Using the spin of an open shell in a 2-RDM bound: 7 electrons in 6 orbitals of the radical anion of vinylsilane with its H4–C1–C2–Si dihedral at 110°

C₂H₆Si⁻, the radical anion of vinylsilane (SMILES C=C[SiH3], with its heavy atoms numbered from the left), turned about its C1–C2 bond so that the dihedral H4–C1–C2–Si is 110° (from 176°). Bond lengths in Å: C1–H4 1.08; Si–H8 1.55. We keep 7 electrons in 6 atom-centred combinations of ROHF/cc-pVDZ orbitals of the doublet, and freeze the other 26. They are 1 = sp(C1→H4), 2 = s(H4), 3 = sp(Si→H8), 4 = s(H8), 5 = p(C2), 6 = p(C1).

H = Σ h_pq E_pq + ½ Σ (pq|rs)(E_pq E_rs − δ_qr E_ps), where E_pq = a_p†a_q + b_p†b_q, and a and b annihilate up and down electrons. Our bounds are for this finite model, defined by these rounded integrals, with h_pq = h_qp, (pq|rs) = (qp|rs) = (rs|pq) and all others zero. Repulsion integrals under 2 were replaced by their mean field. All energies are in millihartree.
h11 = −2112, h22 = −1711, h33 = −1367, h44 = −1469, h55 = −1671, h66 = −1859, h12 = −421, h13 = 6, h14 = −5, h15 = 78, h16 = 20, h23 = 4, h24 = −3, h25 = −10, h26 = 9, h34 = −273, h35 = 80, h36 = −23, h45 = −28, h46 = −5, h56 = −52
(11|11) = 816, (11|22) = 499, (11|33) = 163, (11|44) = 136, (11|55) = 289, (11|66) = 543, (22|22) = 786, (22|33) = 138, (22|44) = 121, (22|55) = 214, (22|66) = 352, (33|33) = 445, (33|44) = 368, (33|55) = 248, (33|66) = 180, (44|44) = 717, (44|55) = 186, (44|66) = 146, (55|55) = 519, (55|66) = 290, (66|66) = 493
(12|12) = 15, (15|15) = 4, (16|16) = 56, (26|26) = 6, (34|34) = 16, (35|35) = 10, (36|36) = 2, (45|45) = 4, (56|56) = 3
(11|12) = 3, (11|13) = −3, (11|14) = 2, (11|15) = 18, (11|16) = −6, (11|25) = −4, (11|34) = −5, (11|35) = −2, (11|36) = 3, (11|45) = −3, (11|56) = −3, (22|12) = 24, (22|13) = −2, (22|15) = 9, (22|16) = −4, (22|24) = −4, (22|25) = −11, (22|26) = 6, (22|34) = −2, (22|35) = −2, (22|36) = 3, (22|45) = −2, (22|56) = −3, (33|12) = −2, (33|16) = −3, (33|23) = 3, (33|26) = −3, (33|34) = 21, (33|35) = 18, (33|36) = 3, (33|46) = 2, (44|16) = −3, (44|23) = 4, (44|24) = −5, (44|26) = −2, (44|34) = 26, (44|35) = 25, (44|45) = −27, (55|12) = −7, (55|15) = −3, (55|16) = 2, (55|23) = −2, (55|24) = 2, (55|25) = −4, (55|34) = −15, (55|35) = −6, (55|36) = −3, (55|45) = −10, (55|46) = 3, (55|56) = 6, (66|12) = −8, (66|15) = 6, (66|16) = −10, (66|25) = −2, (66|26) = −2, (66|34) = −5, (66|35) = −3, (66|36) = 3, (66|45) = −3
(15|16) = −2, (16|26) = 5, (16|56) = 2, (34|35) = 7, (34|36) = 2, (35|45) = −3

How cheaply can we narrow the window on the energy E of the lowest doublet, and how much comes from its spin alone? The variational 2-RDM (two-electron reduced density matrix) lower bound, or bootstrap, is a semidefinite program. Its unknowns are the one- and two-body moments (expectation values), and it minimizes ⟨H⟩ under conditions that the true state meets. The moments that it finds, the minimizer, need not be those of any state. They can be taken real, and averaged over spin rotations. For an open shell, averaging over rotations makes the program smaller but the bound weaker. We start with the sum rules ⟨N⟩ = 7, ⟨E_pq N⟩ = 7⟨E_pq⟩ and ⟨S²⟩ = ¾, and with ⟨O†O⟩ ≥ 0 for every O that removes two electrons (the P condition), adds two (Q) or moves one (G). Our plan from the start is to take the state with Sz = S in place of the average over rotations. In the first step we compare that with some cheap conditions, and then we set a target for the gap. At each later step we try further conditions, going on to larger ones, up to a limit, if none gains much. We shortlist them by their results, and from that list keep the cheapest that meets the target, or else the cheapest that gains at least nine tenths as much as the best.

For orbital 1, say, α1 = a1†a1, β1 = b1†b1, α1′ = 1 − α1, n1 = E11, m1 = 2 − n1, q1 = n1 − 1, S1 is its spin, and s1 projects on single occupation. A configuration lists the number of electrons in each orbital. The upper bound comes from a trial state, here the lowest doublet eigenvector, at −7620.741. Its main configurations, with their weights rounded down, are 111121 23.7%, 110221 13.8%, 201121 9.2%, 021121 7.4%, 200221 5.4%, 112021 4.9%. Numbers are computed in floating point unless they are called proved. Proved bounds are rounded outwards. Unproved energies and gains can be off by 1 in their last digit, as we round them so that they add up. Working uses the printed numbers, an expectation value given without working uses the unrounded moments, and a 0 may be a small number rounded.

Step 1. P, Q and G give −7623.626, which leaves a gap of 2.885. We show a few of the moments, rounded, in units of 10⁻⁴. We mostly pick ones that differ a lot from the trial state's, or that a test below depends on.
moment | meaning | trial state | minimizer
s6 | p(C1) singly occupied | 9081 | 8981
S1·S2 | spin correlation of sp(C1→H4) and s(H4) | −4234 | −4262
S1·S6 | spin correlation of sp(C1→H4) and p(C1) | 244 | 398
S2·S6 | spin correlation of s(H4) and p(C1) | −253 | −369
S3·S5 | spin correlation of sp(Si→H8) and p(C2) | −646 | −704
E15 | an electron from p(C2) to sp(C1→H4) | −1722 | −1744
E65 | an electron from p(C2) to p(C1) | 2861 | 2919
Against the trial state, the minimizer changes the terms of H that move no electrons by −4.06. Among the others, it saves most on moving an electron from p(C2) to p(C1) (−0.60), then an electron from p(C2) to sp(C1→H4) (−0.40), then a pair from sp(C1→H4) to p(C1) (−0.36).

To find the numbered tests, we scan thousands of simple inequalities and equations at the minimizer, and pick a few that it breaks, favouring short ones with a large estimated gain.

Erdahl's T2 condition is ⟨O†O + OO†⟩ ≥ 0 for any sum O of products of a creator followed by two annihilators. The three-body terms cancel.
(1) This tests the amplitude for moving an electron from p(C2) to s(H4) with the T2 operators u = b1†a1a2, v = b1†a1a5 and w = b6†a2a6, writing (u,v) for ⟨u†v + vu†⟩.
(u,u) = ⟨α1β1′α2 + α1′β1α2′⟩ = ⟨β1 − α1β1 + α1α2 − β1α2⟩ = 5300 − 2386 + 158 − 2999 = 73
(v,v) = ⟨α1β1′α5 + α1′β1α5′⟩ = ⟨α1 − α1β1 − α1α5′ + β1α5′⟩ = 5300 − 2386 − 856 + 779 = 2837
(w,w) = ⟨α2α6β6′ + α2′α6′β6⟩ = ⟨β6 + α2α6 − α2β6 − α6β6⟩ = 5481 + 2555 − 2801 − 990 = 4245
(u,v) = ⟨a2†a5α1 − a2†a5β1⟩ = 830 − 380 = 450
(u,w) = ⟨a1†b6†b1a6⟩ = −265
(v,w) = 0
For O = 19u − 3v + w, (O,O) = 361(73) + 9(2837) + 4245 − 114(450) + 38(−265) − 6(0) = −5239, which is impossible. The trial state gives 2876.

T1 is like T2, but for products of three annihilators. T2′ extends T2 by letting each of its two squares add its own single annihilators, on any of the same orbitals, to O. Braces limit O to some orbitals. Three sets in braces give the orbitals for each of O's three factors. Doublet or quartet limits O to that spin. We can ask that a few orbitals have a positive reduced density matrix, with only the electron numbers and spins that the other orbitals can complete. Its higher moments are new unknowns, shared with any other condition on those orbitals.
A condition's cost is its number of Lagrange multipliers: one for an equation or inequality, and r(r + 1)/2 for each spin block with r rows, which makes 2034 for P, Q and G. Its least eigenvalue is that of its matrix at the current minimizer, in the moments' units, with a row for each distinct product of operators. Its gain is the rise in the bound when we add it and solve again. A density matrix has a row for each allowed state. Higher moments are chosen to make the least eigenvalue as large as possible, even where kept conditions share them.
Instead of averaging over rotations, we can take the member |ψ⟩ of the multiplet with Sz = S. Its up and down moments are then separate unknowns, the sum rules say that N↑ − 4, N↓ − 3 and S₊ = Σ a_p†b_p annihilate it, and each block has one change in Sz instead of one spin.
To search for good orbitals for a type of condition, we estimate the gains of many choices, solve with up to three of the most promising, and list the best. Other candidates may just take the orbitals of a numbered test. In all we solve with 13 conditions, and list 7.
condition | cost | least eigenvalue | gain
T2′ on {1,2} | 81 | 6.4 | 0.000
T2 on {1,6}†{1,6}{2,5} | 172 | −36 | 0.778
quartet T1 | 210 | −7.6 | 0.227
density matrix of {1,2,5,6} | 846 | −1.4 | 2.201
T1 on {1,2,3,5,6} | 875 | −48 | 1.553
quartet T2 on {1,2,3,5,6} | 1275 | −20 | 0.954
P, Q and G for Sz = S | 5772 | – | 2.265
Taking Sz = S gains most in this table, but we put a low cap on the others' cost. Adding all of T1 instead would gain 2.247 at a cost of 2695. As planned, we take Sz = S from now on, and the gap falls to 0.620. We set a target of 0.07.

Step 2. The unit is now 10⁻⁵.
moment | meaning | trial state | minimizer
q2m5 | excess electrons in s(H4) times holes in p(C2) | 223 | 47
α5 − β5 | spin density of p(C2) | 6995 | 7211
α6 − β6 | spin density of p(C1) | 90518 | 90173
S1·S4 | spin correlation of sp(C1→H4) and s(H8) | 49 | 133
E15 | an electron from p(C2) to sp(C1→H4) | −17215 | −17401

(2) This tests the amplitude for moving an electron from p(C2) to s(H4) with the T2 operators u = b5†a1a2, v = b4†a1a2 and w = b5†a1a5.
(u,u) = ⟨α1α2β5′ + α1′α2′β5⟩ = ⟨1 − α1 − α2 − β5′ + α1α2 + α1β5′ + α2β5′⟩ = 157
(v,v) = ⟨α1α2β4′ + α1′α2′β4⟩ = ⟨β4 + α1α2 − α1β4 − α2β4⟩ = 704
(w,w) = ⟨α1α5β5′ + α1′α5′β5⟩ = ⟨α5′ − α1α5′ + α1β5′ − α5′β5′⟩ = 12104
(u,v) = ⟨b4†b5 − b4†b5α1 − b4†b5α2⟩ = −266
(u,w) = ⟨−a2†a5 + a2†a5α1 + a2†a5β5′⟩ = 1476
(v,w) = ⟨−a5†b4†b5a2⟩ = −1520
For O = 9u + v − w, (O,O) = 81(157) + 704 + 12104 + 18(−266) − 18(1476) − 2(−1520) = −2791, which is impossible. The trial state gives 2070.

(3) In a doublet, the spins of sp(C1→H4) and s(H4) are correlated equally along every axis, since 3 S1z S2z − S1·S2 has spin 2, which can't couple ½ to ½.
⟨3 S1z S2z − S1·S2⟩ = ⟨½ α1α2 − ½ β1α2 − ½ α1β2 + a1†b2†b1a2 + ½ β1β2⟩ = ½(1765) − ½(28141) − ½(31579) + 28223 + ½(1482) = −13.5, which is impossible.

Spin-resolved P, Q and G count only the part of O|ψ⟩ whose spin equals its Sz = M ≥ 0. With O′ = [S₊, O] and O″ = [S₊, O′], its squared norm is ⟨O†O⟩ − ⟨O′†O′⟩/(2M + 2) + ⟨O″†O″⟩/(2(2M + 2)(2M + 3)). The quadrupole sum rules say that all two-body operators of spin 2 have zero expectation in a doublet.
We solve with 13 conditions, and list 10.
condition | cost | least eigenvalue | gain
(2) with any coefficients | 6 | −35 | 0.010
T1 on {3,4,5} | 92 | −34 | 0.042
quadrupole sum rules | 120 | – | 0.060
T2 on {4,5}†{1}{2,5} | 176 | −37 | 0.022
T1 on {1}{2,5}{1,2,5,6} | 194 | −70 | 0.151
density matrix of {1,2,5} | 218 | – | 0.137
T2 on {2,3,5,6}†{1}{1,2} | 292 | −11 | 0.000
spin-resolved P | 786 | −28 | 0.008
spin-resolved Q | 786 | −17 | 0.016
spin-resolved G | 3294 | −73 | 0.104
We keep T1 on {1}{2,5}{1,2,5,6}, and the gap falls to 0.469.

Step 3. The unit is now 10⁻⁴.
moment | meaning | trial state | minimizer
α2 − β2 | spin density of s(H4) | −313 | −325
α6 − β6 | spin density of p(C1) | 9052 | 9026
S1·S4 | spin correlation of sp(C1→H4) and s(H8) | 5 | 14
S3·S6 | spin correlation of sp(Si→H8) and p(C1) | 29 | 39
E15 | an electron from p(C2) to sp(C1→H4) | −1722 | −1736

(4) In a doublet, the spins of sp(C1→H4) and p(C1) are correlated equally along every axis, since S1·S6 − 3 S1z S6z has spin 2, which can't couple ½ to ½.
⟨S1·S6 − 3 S1z S6z⟩ = ⟨−½ α1α6 + ½ β1α6 + ½ α1β6 − a1†b6†b1a6 − ½ β1β6⟩ = −½(5459) + ½(5103) + ½(464) − (−164) − ½(453) = −8.5, which is impossible.

We solve with 10 conditions, and list 7.
condition | cost | least eigenvalue | gain
quadrupole sum rules | 120 | – | 0.035
density matrix of {3,4,5} | 218 | – | 0.071
T1 on {1,3,4,5} | 620 | −4.9 | 0.126
spin-resolved P | 786 | −2.6 | 0.005
spin-resolved Q | 786 | −1.1 | 0.014
T1 on {3,4,5}{3,4,5}{1,2,3,4} | 1178 | −5.1 | 0.136
spin-resolved G | 3294 | −5.8 | 0.074
We keep T1 on {1,3,4,5}, and the gap falls to 0.343.

Step 4.
moment | meaning | trial state | minimizer
α4 − β4 | spin density of s(H8) | 149 | 163
α6 − β6 | spin density of p(C1) | 9052 | 9038
S1·S4 | spin correlation of sp(C1→H4) and s(H8) | 5 | 15
S2·S4 | spin correlation of s(H4) and s(H8) | −16 | −22
E15 | an electron from p(C2) to sp(C1→H4) | −1722 | −1733
Against the trial state, the minimizer changes the terms of H that move no electrons by −0.44. Among the others, it saves most on moving an electron from p(C2) to sp(C1→H4) (−0.21), then an electron from p(C2) to p(C1) (−0.15).

(5) In a doublet, the spins of s(H4) and p(C2) are correlated equally along every axis, since S2·S5 − 3 S2z S5z has spin 2, which can't couple ½ to ½.
⟨S2·S5 − 3 S2z S5z⟩ = ⟨½ α2α5′ − ½ β2α5′ − ½ α2β5′ − a2†b5†b2a5 + ½ β2β5′⟩ = ½(558) − ½(516) − ½(853) − 67 + ½(932) = −6.5, which is impossible.

We solve with 17 conditions, and list 12.
condition | cost | least eigenvalue | gain
quadrupole sum rules | 120 | – | 0.025
density matrix of {1,2,5} | 218 | – | 0.047
T1 on {1,2,5,6} | 620 | −2.2 | 0.045
spin-resolved Q | 786 | −0.95 | 0.012
spin-resolved P | 786 | −2.4 | 0.004
T1 on {3,4,5}{3,4,5}{1,2,3,4} | 1178 | −0.80 | 0.010
T1 on {1,2,6}{1,2,6}{2,4,5,6} | 1178 | −2.9 | 0.053
T2′ on {1,2,5} | 1896 | −1.5 | 0.009
T2 on {1,2,5,6}†{1,2,6}{1,2,6} | 2508 | −1.2 | 0.002
T1 on {1,2,3,5,6} | 2660 | −4.0 | 0.116
T1 on {1,2,4,5,6} | 2660 | −3.9 | 0.092
spin-resolved G | 3294 | −4.9 | 0.057
The last addition has cut the gain of T1 on {3,4,5}{3,4,5}{1,2,3,4} from 0.136 to 0.010. We keep T1 on {1,2,3,5,6}, and the gap falls to 0.227.

Step 5. The unit is now 10⁻⁵.
moment | meaning | trial state | minimizer
q2q3 | excess electrons in s(H4) times excess electrons in sp(Si→H8) | −16 | −98
α1 − β1 | spin density of sp(C1→H4) | 3545 | 3625
α2 − β2 | spin density of s(H4) | −3125 | −3209
S1·S4 | spin correlation of sp(C1→H4) and s(H8) | 49 | 106
E15 | an electron from p(C2) to sp(C1→H4) | −17215 | −17283

(6) In a doublet, the spins of sp(Si→H8) and s(H8) are correlated equally along every axis, since S3·S4 − 3 S3z S4z has spin 2, which can't couple ½ to ½.
⟨S3·S4 − 3 S3z S4z⟩ = ⟨−½ α3α4 + ½ β3α4 + ½ α3β4 − a3†b4†b3a4 − ½ β3β4⟩ = −½(9430) + ½(31976) + ½(31533) − 23371 − ½(7346) = −4.5, which is impossible.

We solve with 15 conditions, and list 12.
condition | cost | least eigenvalue | gain
quadrupole sum rules | 120 | – | 0.016
density matrix of {3,4,6} | 218 | – | 0.010
T2 on {1,3,4,5,6}†{3,4}{3,4} | 680 | −2.7 | 0.001
spin-resolved Q | 786 | −4.5 | 0.005
spin-resolved P | 786 | −6.0 | 0.001
density matrices of {1,2,3}, {1,2,5}, {3,4,5} and {3,4,6} | 872 | – | 0.044
T1 on {1,3,4,5,6} | 2660 | −25 | 0.039
T1 on {1,2,4,5,6} | 2660 | −21 | 0.009
spin-resolved G | 3294 | −24 | 0.022
T2 on {3,4,5}†{1,3,4}{2,4,5} | 6300 | −10 | 0.004
all of T1 | 8610 | −49 | 0.118
T2 on {1,3,4,5,6}†{3,5}{1,3,4,5,6} | 14600 | −44 | 0.066
We keep all of T1, and the gap falls to 0.109.

Step 6.
moment | meaning | trial state | minimizer
q2q3 | excess electrons in s(H4) times excess electrons in sp(Si→H8) | −16 | −60
α4 − β4 | spin density of s(H8) | 1488 | 1562
α6 − β6 | spin density of p(C1) | 90518 | 90481
S5·S6 | spin correlation of p(C2) and p(C1) | −916 | −955
E15 | an electron from p(C2) to sp(C1→H4) | −17215 | −17239

We solve with 8 conditions, and list 7.
condition | cost | least eigenvalue | gain
quadrupole sum rules | 120 | – | 0.011
spin-resolved Q | 786 | −1.3 | 0.002
spin-resolved P | 786 | −1.5 | 0.002
spin-resolved G | 3294 | −12 | 0.010
T2 on {3,4,5}†{2,3,4}{3,4,5} | 4002 | −2.9 | 0.001
T2 on {1,2,3,4,5,6}†{1,2,3,4,5}{1,2,3,4,5} | 47970 | −28 | 0.065
T2′ on {1,2,3,4,5,6}†{1,3,4,5}{2,3,4,5} | 47970 | −50 | 0.089
We keep T2′ on {1,2,3,4,5,6}†{1,3,4,5}{2,3,4,5}, and the gap falls to 0.020.

That meets the target. All three spin-resolved conditions and the quadrupole sum rules, in place of our additions, would leave 0.463. Leaving out each addition in turn would lose 0.000, 0.000, 0.000, 0.010 and 0.089. So all of T1, the costliest that the target can spare, could now be dropped, which would save 8610 and leave a gap of 0.030. For comparison, P, Q and G for Sz = S would leave 0.109 with all of T1 at a cost of 8610, or 0.001 with all of T2′ at a cost of 109632.

For the conditions that we kept, the Lagrange multipliers write H as a constant plus terms with nonnegative expectation values (a sum-of-squares certificate, too long to print). Rounding them and the trial state, checking in exact arithmetic and rounding the result outwards proves −7620.762 ≤ E ≤ −7620.741.
Evaluating the certificate in the trial state shows where the remaining gap is, rounded so as to add up: 0.002 in Q, 0.005 in G, 0.005 in all of T1 and 0.008 in T2′ on {1,2,3,4,5,6}†{1,3,4,5}{2,3,4,5}. The other conditions have under 0.001 each.